Which parts of the repulsion open the window

Example 1: chlorine peroxide with its O2–O3–Cl4 angle at 125°, in the valence orbitals of 6-31G

Chlorine peroxide (Cl₂O₂, SMILES ClOOCl, with its heavy atoms numbered from the left), with its O2–O3–Cl4 angle set to 125°. Its nuclei are fixed at these points, in Å:
Cl1 −0.041 −0.027 −1.843
O2 0.609 0.773 −0.435
O3 −0.161 0.682 0.633
Cl4 −0.17 −0.658 1.75
We keep 26 electrons in 16 localized RHF/6-31G valence orbitals, freeze 24 core electrons and leave out everything beyond the span of the intrinsic atomic orbitals (built on a minimal ANO-RCC basis). They are 13 filled and 3 empty valence.

H is the Hamiltonian in these orbitals, defined by its integrals rounded to doubles, and E₀ is its lowest singlet energy, in this finite basis and not the continuum. Energies are in millihartree, measured from the Hartree–Fock energy, rounded to −1068.31146 hartree. Hartree–Fock means the solution that our iterations reach, which need not be the lowest. Bounds are proved, rounding errors included, and other numbers are only computed. The bounds are rounded outwards, and the windows between them come from the printed numbers. A solve can stop short of its optimum, usually by under 0.1 millihartree, so two solves of the same program can differ slightly.

A lower bound L comes from a semidefinite program that writes H − L as a sum of squares, plus terms that vanish at this electron number and spin. The P, Q and G conditions supply the squares O†O in which O is a sum of terms a_p a_q (P), of terms a†_p a†_q (Q), or of terms a†_p a_q and a constant (G). The T2′ condition supplies (C + u)†(C + u) + (C + v)(C + v)†, whose three-body parts cancel. Here C is a sum of cubic terms a†_p a_q a_r, and u and v are sums of single annihilators. The T1 condition supplies C†C + CC† with C a sum of terms a_p a_q a_r. For a singlet, T1 and T2′ each split by the spin of C, into a doublet and a quartet part. The quartet part of T2′ has no u or v, so it is plain T2. The dual program minimizes the energy over one- and two-electron density matrices that give the vanishing terms a zero mean and no allowed square a negative one. No real state need have these relaxed density matrices. A square's mean is a quadratic form in its coefficients, so each condition says that this form's matrix has no negative eigenvalue. To write it, we normal-order the terms with respect to Hartree–Fock, and count distinct products of spin-orbital operators as orthonormal.

In the tables of lower bounds, each row adds its own conditions to P, Q and G. T2′ there means its doublet part. Some rows restrict the index triples pqr of C, but not u and v. Occupied means filled in Hartree–Fock. Before the bound comes the lowest eigenvalue of the added matrix at the relaxed density matrices of P, Q and G, in thousandths. A negative eigenvalue is a violation, and any above −0.05 is shown as 0. Upper bounds come from selected-CI trial states of up to about a million determinants. For each state we try two or more choices of orbitals and starting point, suggested by a rough solve with the whole T2′ doublet, and keep the most promising. The number in brackets after each upper bound is the state's second-order perturbation correction, which estimates how far the bound is from the truth, unless the search has missed a lower state. Where a second-order correction has too many terms to sum, we estimate it from a random sample of them.

Write H as its Hartree–Fock energy plus F + V, where F is the Fock operator and V the repulsion, both normal-ordered with respect to Hartree–Fock. Without V the lower bound would be exact: the orbital energies have a gap of 525, and for any chemical potential μ in that gap, F − μ(N̂ − N) is a sum of squares, where N̂ counts the electrons and N is their number. To see what makes it inexact we now alter H, and let E₀ be the lowest singlet energy of each altered Hamiltonian.

First we replace V by λV, to see how fast each window opens. Second order (MP2) gives E₀ ≈ −111.1 λ². From the second table on, the exponent is the power of λ that the window follows since the table before, wherever both windows exceed 0.02.

At λ = 0.4, second order gives −17.8, and E₀ ≤ −19.483 (0.00).
conditions | T2′ triples | lowest eigenvalue | E₀ ≥ | window
P, Q and G alone | 0 | – | −20.875 | 1.392
T1 | – | −0.5 | −20.641 | 1.158
T2′ with q and r occupied | 2704 | −0.7 | −20.155 | 0.672
T2′ in full | 4096 | −1.5 | −19.500 | 0.017

At λ = 0.6, second order gives −40.0, and E₀ ≤ −46.407 (0.00).
conditions | T2′ triples | lowest eigenvalue | E₀ ≥ | window | exponent
P, Q and G alone | 0 | – | −50.125 | 3.718 | 2.4
T1 | – | −1.3 | −49.579 | 3.172 | 2.5
T2′ with q and r occupied | 2704 | −2.0 | −48.601 | 2.194 | 2.9
T2′ in full | 4096 | −4.0 | −46.503 | 0.096 | –

At λ = 0.7, second order gives −54.4, and E₀ ≤ −65.228 (0.00).
conditions | T2′ triples | lowest eigenvalue | E₀ ≥ | window | exponent
P, Q and G alone | 0 | – | −70.873 | 5.645 | 2.7
T1 | – | −1.9 | −70.100 | 4.872 | 2.8
T2′ with q and r occupied | 2704 | −3.1 | −68.845 | 3.617 | 3.2
T2′ in full | 4096 | −6.2 | −65.428 | 0.200 | 4.8

At λ = 1, second order gives −111.1, and E₀ ≤ −149.963 (0.00).
conditions | T2′ triples | lowest eigenvalue | E₀ ≥ | window | exponent
P, Q and G alone | 0 | – | −167.873 | 17.910 | 3.2
T1 | – | −7.0 | −166.127 | 16.164 | 3.4
T2′ with q and r occupied | 2704 | −9.8 | −164.178 | 14.215 | 3.8
T2′ in full | 4096 | −21.4 | −151.331 | 1.368 | 5.4

At λ = 1.3, second order gives −187.8, and E₀ ≤ −321.126 (0.00).
conditions | T2′ triples | lowest eigenvalue | E₀ ≥ | window | exponent
P, Q and G alone | 0 | – | −383.692 | 62.566 | 4.8
T1 | – | −24.0 | −382.283 | 61.157 | 5.1
T2′ with q and r occupied | 2704 | −20.4 | −381.068 | 59.942 | 5.5
T2′ in full | 4096 | −80.1 | −335.041 | 13.915 | 8.8

Now we go back to the true F and V, but keep only some classes of V's terms. The class (pq|rs) holds the terms that move one electron from q to p and another from s to r, and their adjoints, where f is a filled orbital and e an empty one.
- (fe|fe): double excitations.
- (fe|ef): exchange between a hole and a particle.
- (ff|ee): attraction between a hole and a particle.
- (ff|ff): scattering of two holes.
- (ee|ee): scattering of two particles.
- (ff|fe): a hole making a particle–hole pair.
- (ee|fe): a particle making a particle–hole pair.
We start from the double excitations alone. Each round tries adding each other class, and keeps the addition that leaves the narrowest T2′ window. We never keep the attraction without both kinds of scattering, which balance it. Before each result we give the first-order change in energy, from the previous trial state. The count of electrons is for the new trial state.

Round 1.
added | first-order change | electrons in empty orbitals | E₀ ≤ | with P, Q and G, ≥ | window | lowest T2′ eigenvalue | with T2′, ≥ | window
nothing, so (fe|fe) alone | – | 0.115 | −108.42 (0.00) | −117.57 | 9.15 | −7.6 | −108.44 | 0.02
(fe|ef) | 35.8 | 0.068 | −82.67 (0.00) | −88.89 | 6.22 | −5.2 | −82.77 | 0.10
(ff|ee), (ff|ff) and (ee|ee) | −56.4 | 0.605 | −241.55 (0.00) | −288.84 | 47.29 | −60.9 | −243.95 | 2.40
(ff|ff) | 37.1 | 0.065 | −81.78 (0.00) | −83.97 | 2.19 | −1.4 | −82.09 | 0.31
(ee|ee) | 31.1 | 0.069 | −85.05 (0.00) | −87.66 | 2.61 | −1.5 | −85.40 | 0.35
(ff|fe) | 0.0 | 0.151 | −118.72 (0.00) | −139.84 | 21.12 | −18.4 | −119.61 | 0.89
(ee|fe) | 0.0 | 0.133 | −114.13 (0.00) | −131.03 | 16.90 | −17.9 | −114.48 | 0.35
We add (fe|ef).

Round 2.
added | first-order change | electrons in empty orbitals | E₀ ≤ | with P, Q and G, ≥ | window | lowest T2′ eigenvalue | with T2′, ≥ | window
(ff|ee), (ff|ff) and (ee|ee) | −32.0 | 0.221 | −141.17 (0.00) | −156.81 | 15.64 | −19.1 | −142.32 | 1.15
(ff|ff) | 23.1 | 0.042 | −65.35 (0.00) | −66.91 | 1.56 | −1.2 | −65.50 | 0.15
(ee|ee) | 18.8 | 0.045 | −67.83 (0.00) | −69.64 | 1.81 | −1.2 | −67.98 | 0.15
(ff|fe) | 0.0 | 0.078 | −86.57 (0.00) | −97.67 | 11.10 | −8.7 | −86.88 | 0.31
(ee|fe) | 0.0 | 0.074 | −85.13 (0.00) | −94.64 | 9.51 | −7.7 | −85.35 | 0.22
We add (ff|ff).

Example 2: the cyanate ion with its N–C–O angle at 75°, in 6-31G

The definitions and methods carry over from above, with every symbol now referring to this example.

The cyanate ion (CNO⁻, SMILES N#C[O-]), with its N–C–O angle set to 75°. Its nuclei are fixed at these points, in Å:
N 0.332 0.724 0
C −0.667 0.117 0
O 0.21 −0.721 0
We keep 16 electrons in 24 localized RHF/6-31G orbitals, and freeze 6 core electrons. They are 8 filled, 4 empty valence and 12 outer.

Energies are in millihartree, measured from the Hartree–Fock energy, rounded to −166.83669 hartree.

In the tables of lower bounds, each row adds its own conditions to P, Q and G. Occupied means filled in Hartree–Fock, and outer orbitals are the empty ones beyond the valence shells. Before the bound comes the lowest eigenvalue of the added matrix at the relaxed density matrices of P, Q and G (in the last row, of T1 and the T2 quartet at those of T2′), in thousandths.

Write H as its Hartree–Fock energy plus F + V, where F is the Fock operator and V the repulsion, both normal-ordered with respect to Hartree–Fock. Without V the lower bound would be exact: the orbital energies have a gap of 577, and for any chemical potential μ in that gap, F − μ(N̂ − N) is a sum of squares, where N̂ counts the electrons and N is their number.

First we replace V by λV, to see how fast each window opens. Second order (MP2) gives E₀ ≈ −297.5 λ².

At λ = 0.25, second order gives −18.6, and E₀ ≤ −18.607 (−0.01).
conditions | T2′ triples | lowest eigenvalue | E₀ ≥ | window
P, Q and G alone | 0 | – | −22.902 | 4.295
T1 | – | −0.5 | −21.419 | 2.812
T2 quartet | – | −0.4 | −20.760 | 2.153
T2′ with at least one index occupied | 9728 | −1.5 | −18.638 | 0.031
T2′ in full | 13824 | −1.5 | −18.623 | 0.016
T2′, T1 and the T2 quartet | – | 0 | −18.623 | 0.016

At λ = 0.6, second order gives −107.1, and E₀ ≤ −108.793 (−0.29).
conditions | T2′ triples | lowest eigenvalue | E₀ ≥ | window | exponent
P, Q and G alone | 0 | – | −136.940 | 28.147 | 2.1
T1 | – | −3.4 | −127.755 | 18.962 | 2.2
T2 quartet | – | −2.9 | −124.960 | 16.167 | 2.3
T2′ with at least one index occupied | 9728 | −10.3 | −109.809 | 1.016 | 4.0
T2′ in full | 13824 | −10.4 | −109.385 | 0.592 | –
T2′, T1 and the T2 quartet | – | 0 | −109.385 | 0.592 | –

At λ = 0.8, second order gives −190.4, and E₀ ≤ −196.556 (−1.1).
conditions | T2′ triples | lowest eigenvalue | E₀ ≥ | window | exponent
P, Q and G alone | 0 | – | −252.273 | 55.717 | 2.4
T1 | – | −7.2 | −235.392 | 38.836 | 2.5
T2 quartet | – | −6.0 | −231.336 | 34.780 | 2.7
T2′ with at least one index occupied | 9728 | −20.6 | −200.237 | 3.681 | 4.5
T2′ in full | 13824 | −20.8 | −198.800 | 2.244 | 4.6
T2′, T1 and the T2 quartet | – | 0 | −198.800 | 2.244 | 4.6

At λ = 1, second order gives −297.5, and E₀ ≤ −314.019 (−3.5).
conditions | T2′ triples | lowest eigenvalue | E₀ ≥ | window | exponent
P, Q and G alone | 0 | – | −414.212 | 100.193 | 2.6
T1 | – | −13.9 | −386.780 | 72.761 | 2.8
T2 quartet | – | −11.4 | −382.212 | 68.193 | 3.0
T2′ with at least one index occupied | 9728 | −37.0 | −324.998 | 10.979 | 4.9
T2′ in full | 13824 | −37.9 | −320.898 | 6.879 | 5.0
T2′, T1 and the T2 quartet | – | −0.2 | −320.897 | 6.878 | 5.0

At λ = 1.3, second order gives −502.8, and E₀ ≤ −557.185 (−13.8).
conditions | T2′ triples | lowest eigenvalue | E₀ ≥ | window | exponent
P, Q and G alone | 0 | – | −797.660 | 240.475 | 3.3
T1 | – | −46.4 | −743.228 | 186.043 | 3.6
T2 quartet | – | −35.5 | −745.985 | 188.800 | 3.9
T2′ with at least one index occupied | 9728 | −91.2 | −615.812 | 58.627 | 6.4
T2′ in full | 13824 | −103.1 | −593.216 | 36.031 | 6.3
T2′, T1 and the T2 quartet | – | −6.6 | −590.711 | 33.526 | 6.0

Now we go back to the true F and V, but keep only some classes of V's terms.
We start from the double excitations alone.

Round 1.
added | first-order change | electrons in empty orbitals | E₀ ≤ | with P, Q and G, ≥ | window | lowest T2′ eigenvalue | with T2′, ≥ | window
nothing, so (fe|fe) alone | – | 0.209 | −293.18 (−2.0) | −369.43 | 76.25 | −22.6 | −295.45 | 2.27
(fe|ef) | 135.7 | 0.105 | −205.49 (−0.56) | −252.72 | 47.23 | −12.6 | −206.28 | 0.79
(ff|ee), (ff|ff) and (ee|ee) | −131.4 | 0.797 | −550.29 (−11.0) | −806.53 | 256.24 | −139.9 | −573.57 | 23.28
(ff|ff) | 70.5 | 0.134 | −239.79 (−0.79) | −262.12 | 22.33 | −3.9 | −243.12 | 3.33
(ee|ee) | 70.2 | 0.134 | −239.98 (−0.63) | −263.77 | 23.79 | −4.5 | −243.07 | 3.09
(ff|fe) | 0.0 | 0.262 | −318.65 (−3.5) | −456.93 | 138.28 | −47.8 | −326.46 | 7.81
(ee|fe) | 0.0 | 0.269 | −322.98 (−4.5) | −469.98 | 147.00 | −55.7 | −331.84 | 8.86
We add (fe|ef).

Round 2.
added | first-order change | electrons in empty orbitals | E₀ ≤ | with P, Q and G, ≥ | window | lowest T2′ eigenvalue | with T2′, ≥ | window
(ff|ee), (ff|ff) and (ee|ee) | −62.6 | 0.236 | −299.74 (−1.9) | −393.36 | 93.62 | −37.9 | −304.65 | 4.91
(ff|ff) | 35.2 | 0.074 | −176.88 (−0.29) | −191.86 | 14.98 | −2.6 | −178.01 | 1.13
(ee|ee) | 34.3 | 0.075 | −177.29 (−0.29) | −193.58 | 16.29 | −2.9 | −178.43 | 1.14
(ff|fe) | 0.0 | 0.117 | −214.29 (−0.98) | −281.50 | 67.21 | −17.3 | −216.41 | 2.12
(ee|fe) | 0.0 | 0.119 | −215.66 (−1.1) | −284.14 | 68.48 | −18.6 | −217.83 | 2.17
We add (ff|ff).

Round 3.
added | first-order change | electrons in empty orbitals | E₀ ≤ | with P, Q and G, ≥ | window | lowest T2′ eigenvalue | with T2′, ≥ | window
(ff|ee) and (ee|ee) | −69.8 | 0.236 | −299.74 (−1.9) | −393.36 | 93.62 | −37.9 | −304.65 | 4.91
(ee|ee) | 23.5 | 0.057 | −156.55 (−0.17) | −163.24 | 6.69 | −1.1 | −157.65 | 1.10
(ff|fe) | 0.0 | 0.081 | −182.62 (−0.44) | −201.03 | 18.41 | −3.0 | −184.25 | 1.63
(ee|fe) | 0.0 | 0.082 | −183.64 (−0.49) | −202.73 | 19.09 | −3.3 | −185.50 | 1.86
We add (ee|ee).

Round 4.
added | first-order change | electrons in empty orbitals | E₀ ≤ | with P, Q and G, ≥ | window | lowest T2′ eigenvalue | with T2′, ≥ | window
(ff|ee) | −71.8 | 0.236 | −299.74 (−1.9) | −393.36 | 93.62 | −37.9 | −304.65 | 4.91
(ff|fe) | 0.0 | 0.062 | −160.80 (−0.27) | −169.38 | 8.58 | −1.3 | −162.32 | 1.52
(ee|fe) | 0.0 | 0.062 | −161.33 (−0.29) | −169.77 | 8.44 | −1.3 | −162.92 | 1.59
We add (ff|fe).

Example 3: the cyanate ion with its C–O bond stretched to 3.00 Å, in 6-31G

The definitions and methods carry over from above, with every symbol now referring to this example.

The cyanate ion (CNO⁻, SMILES N#C[O-]), with its C–O bond stretched from 1.21 to 3.00 Å. Its nuclei are fixed at these points, in Å:
N 0 0 −1.922
C 0 0 −0.753
O 0 0 2.247
We keep 16 electrons in 24 localized RHF/6-31G orbitals, and freeze 6 core electrons. They are 8 filled, 4 empty valence and 12 outer.

Energies are in millihartree, measured from the Hartree–Fock energy, rounded to −166.91198 hartree.

In the tables of lower bounds, each row adds its own conditions to P, Q and G. Occupied means filled in Hartree–Fock, and outer orbitals are the empty ones beyond the valence shells. Before the bound comes the lowest eigenvalue of the added matrix at the relaxed density matrices of P, Q and G, in thousandths.

Write H as its Hartree–Fock energy plus F + V, where F is the Fock operator and V the repulsion, both normal-ordered with respect to Hartree–Fock. Without V the lower bound would be exact: the orbital energies have a gap of 361, and for any chemical potential μ in that gap, F − μ(N̂ − N) is a sum of squares, where N̂ counts the electrons and N is their number.

First we replace V by λV, to see how fast each window opens. Second order (MP2) gives E₀ ≈ −273.9 λ².

At λ = 0.2, second order gives −11.0, and E₀ ≤ −10.988 (0.00).
conditions | T2′ triples | lowest eigenvalue | E₀ ≥ | window
P, Q and G alone | 0 | – | −12.623 | 1.635
T1 | – | −0.5 | −11.988 | 1.000
T2′ with at least one index occupied | 9728 | −1.1 | −11.007 | 0.019
T2′ in full | 13824 | −1.1 | −10.994 | 0.006

At λ = 0.5, second order gives −68.5, and E₀ ≤ −70.054 (−0.01).
conditions | T2′ triples | lowest eigenvalue | E₀ ≥ | window | exponent
P, Q and G alone | 0 | – | −82.533 | 12.479 | 2.2
T1 | – | −4.0 | −77.618 | 7.564 | 2.2
T2′ with at least one index occupied | 9728 | −8.6 | −70.337 | 0.283 | –
T2′ in full | 13824 | −8.6 | −70.173 | 0.119 | –

At λ = 0.7, second order gives −134.2, and E₀ ≤ −141.038 (−0.06).
conditions | T2′ triples | lowest eigenvalue | E₀ ≥ | window | exponent
P, Q and G alone | 0 | – | −172.960 | 31.922 | 2.8
T1 | – | −10.9 | −160.002 | 18.964 | 2.7
T2′ with at least one index occupied | 9728 | −21.1 | −142.839 | 1.801 | 5.5
T2′ in full | 13824 | −21.7 | −141.889 | 0.851 | 5.8

At λ = 1, second order gives −273.9, and E₀ ≤ −317.909 (−1.1).
conditions | T2′ triples | lowest eigenvalue | E₀ ≥ | window | exponent
P, Q and G alone | 0 | – | −448.430 | 130.521 | 3.9
T1 | – | −35.6 | −415.534 | 97.625 | 4.6
T2′ with at least one index occupied | 9728 | −60.5 | −374.486 | 56.577 | 9.7
T2′ in full | 13824 | −69.9 | −360.361 | 42.452 | 11.0

At λ = 1.25, second order gives −428.0, and E₀ ≤ −751.379 (−2.7).
conditions | T2′ triples | lowest eigenvalue | E₀ ≥ | window | exponent
P, Q and G alone | 0 | – | −999.713 | 248.334 | 2.9
T1 | – | −46.7 | −952.083 | 200.704 | 3.2
T2′ with at least one index occupied | 9728 | −106.4 | −885.157 | 133.778 | 3.9
T2′ in full | 13824 | −109.8 | −864.936 | 113.557 | 4.4

Now we go back to the true F and V, but keep only some classes of V's terms.
We start from the double excitations alone.

Round 1.
added | first-order change | electrons in empty orbitals | E₀ ≤ | with P, Q and G, ≥ | window | lowest T2′ eigenvalue | with T2′, ≥ | window
nothing, so (fe|fe) alone | – | 0.226 | −272.91 (−0.11) | −318.42 | 45.51 | −22.3 | −273.16 | 0.25
(fe|ef) | 133.9 | 0.109 | −189.60 (−0.03) | −218.31 | 28.71 | −13.0 | −189.87 | 0.27
(ff|ee), (ff|ff) and (ee|ee) | −132.7 | 1.966 | −599.17 (−1.4) | −819.97 | 220.80 | −235.8 | −626.74 | 27.57
(ff|ff) | 74.7 | 0.137 | −218.24 (−0.03) | −233.10 | 14.86 | −3.4 | −220.24 | 2.00
(ee|ee) | 76.6 | 0.136 | −217.21 (−0.03) | −231.93 | 14.72 | −3.6 | −219.12 | 1.91
(ff|fe) | 0.0 | 0.277 | −293.41 (−0.40) | −375.06 | 81.65 | −42.3 | −295.67 | 2.26
(ee|fe) | 0.0 | 0.315 | −305.44 (−0.57) | −401.94 | 96.50 | −44.0 | −308.86 | 3.42
We add (fe|ef).

Round 2.
added | first-order change | electrons in empty orbitals | E₀ ≤ | with P, Q and G, ≥ | window | lowest T2′ eigenvalue | with T2′, ≥ | window
(ff|ee), (ff|ff) and (ee|ee) | −61.5 | 0.428 | −292.24 (−0.21) | −382.63 | 90.39 | −66.3 | −307.08 | 14.84
(ff|ff) | 36.9 | 0.074 | −160.53 (−0.01) | −170.14 | 9.61 | −2.5 | −161.17 | 0.64
(ee|ee) | 36.3 | 0.075 | −160.70 (−0.01) | −170.58 | 9.88 | −2.7 | −161.35 | 0.65
(ff|fe) | 0.0 | 0.122 | −197.11 (−0.09) | −239.15 | 42.04 | −17.6 | −197.94 | 0.83
(ee|fe) | 0.0 | 0.128 | −199.92 (−0.11) | −245.96 | 46.04 | −19.7 | −200.77 | 0.85
We add (ff|ff).

Round 3.
added | first-order change | electrons in empty orbitals | E₀ ≤ | with P, Q and G, ≥ | window | lowest T2′ eigenvalue | with T2′, ≥ | window
(ff|ee) and (ee|ee) | −66.9 | 0.428 | −292.24 (−0.21) | −382.63 | 90.39 | −66.3 | −307.08 | 14.84
(ee|ee) | 23.7 | 0.055 | −140.38 (0.00) | −144.12 | 3.74 | −0.9 | −141.04 | 0.66
(ff|fe) | 0.0 | 0.080 | −165.17 (−0.03) | −176.94 | 11.77 | −2.8 | −166.03 | 0.86
(ee|fe) | 0.0 | 0.083 | −167.00 (−0.03) | −180.72 | 13.72 | −3.2 | −168.02 | 1.02
We add (ee|ee).